A sum of squares for a Heisenberg magnet on an open chain of four sites

Site i has spin sᵢ and spin vector Sᵢ (ħ = 1). Enclose the lowest eigenvalue E₀ of
  (a) H = 4S₁·S₂ + S₂·S₃ + 4S₃·S₄, with all spins 1/2
  (b) H = S₁·S₂ + 5S₂·S₃ + S₃·S₄, with all spins 1/2

Bounds are rounded outwards (lower ones down, upper ones up). Percentages come from the rounded numbers as printed.

(a) The aim is to write the energy as a constant plus squares A†A, whose means cannot be negative. Write [i j] for 4Sᵢ·Sⱼ. For spins ½, [i j]² = 3 − 2[i j] and [i j][j k] + [j k][i j] = 2[i k]. H is unchanged by the site permutation (1 4)(2 3). Average the ground state over the group that this generates, and write ≃ between operators that then have equal means. Let K = 4H ≃ 8[1 2] + [2 3], and take
  A₁ = 8 + 8[2 3] + 10[2 4] + 3[3 4]
    A₁² = 583 + 60[2 3] + 8[2 4] + 190[3 4] ≃ 583 + 60[2 3] + 8[1 3] + 190[1 2]
Let W = A₁², and compare it with the energy term by term:
operator | coefficient in W | in 60K
[1 2] | 190 | 480
[2 3] | 60 | 60
[1 3] | 8 | 0
1 | 583 | 0
So 60K ≃ W − 583 + 290[1 2] − 8[1 3]. As ⟨W⟩ ≥ 0 and each bracket is −3 or 1, 4E₀ ≥ (−583 − 870 − 8)/60 = −24.35.

For an upper bound, take the state with
  the singlets S₁·S₂ = S₃·S₄ = −3/4
A bond between separate factors of the state gives ⟨Sᵢᶻ⟩⟨Sⱼᶻ⟩. This gives ⟨H⟩ = 4·(−3/4) + 4·(−3/4) = −6.

Hence −6.0875 ≤ E₀ ≤ −6, a gap of 1.5% of the trial energy's depth below the spectrum's mean (at 0). Numerically (uncertified) E₀ ≈ −6.0249, so the lower bound has 72% of the slack.

(b) Average as before. Let K = 4H ≃ 2[1 2] + 5[2 3], and take
  A₁ = 10 + 3[2 3] + [3 4]
    A₁² = 130 + 42[2 3] + 18[3 4] + 6[2 4] ≃ 130 + 42[2 3] + 18[1 2] + 6[1 3]
Let W = A₁²:
operator | in W | in 9K
[1 2] | 18 | 18
[2 3] | 42 | 45
[1 3] | 6 | 0
1 | 130 | 0
So 9K ≃ W − 130 + 3[2 3] − 6[1 3]. Thus 4E₀ ≥ (−130 − 9 − 6)/9 = −145/9 ≥ −16.1112.

For an upper bound, take −a + 4b, where a = (1,2)(3,4), b = (1,4)(2,3) are products of singlets (↑↓ − ↓↑)/√2. Between two of them, Sᵢ·Sⱼ is −3/4 or 3/4 times the overlap if their bonds link i to j in an odd or even number of steps, and otherwise 0. So
  ⟨a|H|a⟩ = (3/4)(−1 − 1) = −3/2
  ⟨a|b⟩ = −1/2, ⟨a|H|b⟩ = (−3/8)(−1 − 5 − 1) = 21/8
  ⟨b|H|b⟩ = (3/4)(−5) = −15/4
and ⟨H⟩ = [−3/2 − 8·(21/8) + 16·(−15/4)]/[1 − 8·(−1/2) + 16] = −55/14 ≤ −3.9285.

Hence −4.0278 ≤ E₀ ≤ −3.9285, a gap of 2.5% of the trial energy's depth below the spectrum's mean (at 0). Numerically E₀ ≈ −3.9294, so the lower bound has over 99% of the slack.